Delsarte–Yudin and Cohn–Woo three-point bounds for 11 axes on ℝP² with the frame potential (1 − r²)⁵

N = 11 undirected axes in ℝ³ act as classical particles. Two at an angle θ have the distance r = sin θ. The energy E sums (1 − r²)⁵ over all 55 pairs, and E₀ is its minimum.

Bounds are rounded outwards (lower ones down, upper ones up). The percentages that pairs and triples leave or close come from the printed bounds.

With t = cos²θ, a pair has f(t) = t⁵. The zonal polynomials of ℝP² are P₁ = (3t − 1)/2, P₂ = (35t² − 30t + 3)/8, P₃ = (231t³ − 315t² + 105t − 5)/16, P₄ = (6435t⁴ − 12012t³ + 6930t² − 1260t + 35)/128, … By the addition theorem, each structure factor S_k = 1 + (2/11) Σ_pairs P_k(t) is a sum of squares. For h = Σ c_k P_k,
E = 60.5 c₀ − 5.5 h(1) + Σ_pairs (f − h) + 5.5 Σ_(k≥1) c_k S_k,
so E₀ ≥ 60.5 c₀ − 5.5 h(1) if h ≤ f and c₁, c₂, … ≥ 0.

Where should h touch f? The uniform moments are ⟨t^j⟩ = 1/3, 1/5, 1/7, 1/9, … If S₁ to S_m vanished, a particle's 10 partners would have Σ t^j = 11⟨t^j⟩ − 1 = 8/3, 6/5, 4/7, 2/9, … up to j = m. Rule m, the Gauss or Radau quadrature for these sums, puts w partners at each root t of a polynomial. As f's derivatives are nonnegative, its Hermite interpolant there is an h ≤ f. Each has c_k ≥ 0, and proves E₀ ≥ 5.5 Σ w f. The last column is the rule's own 1 + Σ w P_(m+1)(t), which no real configuration can make negative. All entries are calculated from the unrounded t and w.
m | polynomial | t (w) | f(t) | lower bound | S_(m+1)
1 | 15t − 4 | 4/15 (10) | 0.001348 | 0.074 | −2.1
2 | t(20t − 9) | 0 (4.07), 9/20 (5.93) | 0, 0.01845 | 0.601 | −0.45
3 | 175t² − 90t + 3 | 0.036 (4.78), 0.478 (5.22) | 5.905×10⁻⁸, 0.02507 | 0.7191 | 2.6
At m = 4, the rule has a root outside (0, 1). Rule 3 has S₅ = 1.8, S₆ = −1.2, S₇ = 1.8, S₈ = 1.3, S₉ = 1.8. Imposing S_k ≥ 0 up to k = 16 gives 0.7333.

For an explicit h of degree 3, round the nodes to 0.05, 0.05, 0.5, 0.5 (doubled where h is tangent). Calculated unrounded and shown to 6 decimals (or to one digit where that would give 0), f's divided differences are
order 0: 3×10⁻⁷, 3×10⁻⁷, 0.03125, 0.03125
order 1: 0.000031, 0.069444, 0.3125
order 2: 0.15425, 0.540125
order 3: 0.8575
h = 3×10⁻⁷ + 0.000031(t − 0.05) + 0.15425(t − 0.05)² + 0.8575(t − 0.05)²(t − 0.5)
= −0.000688 + 0.029625t − 0.36025t² + 0.8575t³
= 0.059638 + 0.222226 P₁ + 0.18493 P₂ + 0.059394 P₃.
Here f − h = (t − 0.05)²(t − 0.5)² f⁽⁴⁾(ξ)/24 ≥ 0, h(1) = 0.526188 and E₀ ≥ 0.714.

Could real particles follow rule 3? Call its shells A, B. The polynomials ℓ_a = Σ ℓ_ak P_k that are 1 on shell a and 0 on the others are 0.3279 − 1.5062 P₁, 0.6721 + 1.5062 P₁. Sums of their products would be uniform averages, so a pair in shell c, at t, would carry 11 Σ ℓ_ak ℓ_bk P_k(t)/n_k − ℓ_a(1)δ_bc − ℓ_b(1)δ_ac triangles with the other sides a and b, where n_k = 1, 5 counts harmonics. The table uses the unrounded t and ℓ.
ab on c | Gram determinant (best signs) | count
AA on A | 0.906 | 1.312
AB on A | 0.499 | 2.473
BB on A | 0.188 | 2.742
AA on B | 0.499 | 2.269
AB on B | 0.188 | 2.516
BB on B | 0.227 | 1.699
The counts aren't all integers.

For three distinct particles x, y, z let u = x·y, v = x·z, p = y·z − uv and q = (1 − u²)(1 − v²). The zonal polynomials of the azimuths about x become Q₀ = 1, Q₁ = p, Q₂ = 2p² − q, Q₃ = 4p³ − 3pq, Q₄ = 8p⁴ − 8p²q + q², Q₅ = 16p⁵ − 20p³q + 5pq², … Averaged over triples, for i, j of the parity of k, M_k[i, j] = 9⟨u^i v^j Q_k⟩ + ⟨u^(i+j) (1 − u²)^k⟩ is positive semidefinite, by the same addition theorem, and the Gram determinant requires q ≥ p². A semidefinite program adds this up to total degree D, and interval arithmetic verifies its bound.
D | moments | nearest shells t (w) with w > 0.06, uncertified | lower bound | seconds
12 | 33 | 0.005 (2.9), 0.11 (2.1), 0.48 (5) | 0.7379 | 0.3
16 | 63 | 0.05 (4.9), 0.48 (5.1) | 0.75754 | 0.7
20 | 107 | 0.01 (3.6), 0.12 (1), 0.38 (1.8), 0.51 (3.5) | 0.76029 | 2.8
24 | 168 | 0.01 (3.6), 0.13 (1.1), 0.4 (2.1), 0.52 (3.2) | 0.76180 | 29
At D = 16 and 24 the partners aren't all resolved into sharp shells. Each t is a group's mean, and the rms spread about the means is 0.06 and 0.02.

The best of 1000 numerical descents has, numerically, the point group D5d, 3 kinds of site (5 + 5 + 1) and the Delaunay coordinations 5 (×6), 6 (×5). Its pairs lie at t = 0.005 (×5), 0.006 (×10), 0.040 (×5), 0.113 (×5), 0.318 (×5), 0.416 (×5), 0.486 (×5), 0.500 (×10), 0.544 (×5), where f = 3×10⁻¹², 9×10⁻¹², 1×10⁻⁷, 1.854×10⁻⁵, 0.003269, 0.01238, 0.02702, 0.03131, 0.04755 (at the unrounded t). Its verified energy gives 0.76180 ≤ E₀ ≤ 0.76434. Pairs alone leave 4.1% of the upper bound. Triples close 14.8% of that at D = 12, 78.1% at D = 16, 87.0% at D = 20 and 91.8% at D = 24, leaving 0.33%.

At D = 16 the gain over pairs (uncertified) falls to 42% without M₁, 48% without M₂, 62% without M₃ and 88% without M₄. It stays above 95% without any one of q ≥ p², M₀ and M₅. These tests don't cover the other constraints. At D = 24, S₁ to S₇ are 0.00051, 0.0014, 0.019, 2.7, 0.96, 0.14, 0.80 in the relaxed optimum and 0.00034, 0.00083, 0.028, 2.7, 0.97, 0.17, 0.77 in the trial. No pair's slack can exceed the gap, so interval bounds on it show that a ground state has every r ≥ 0.11.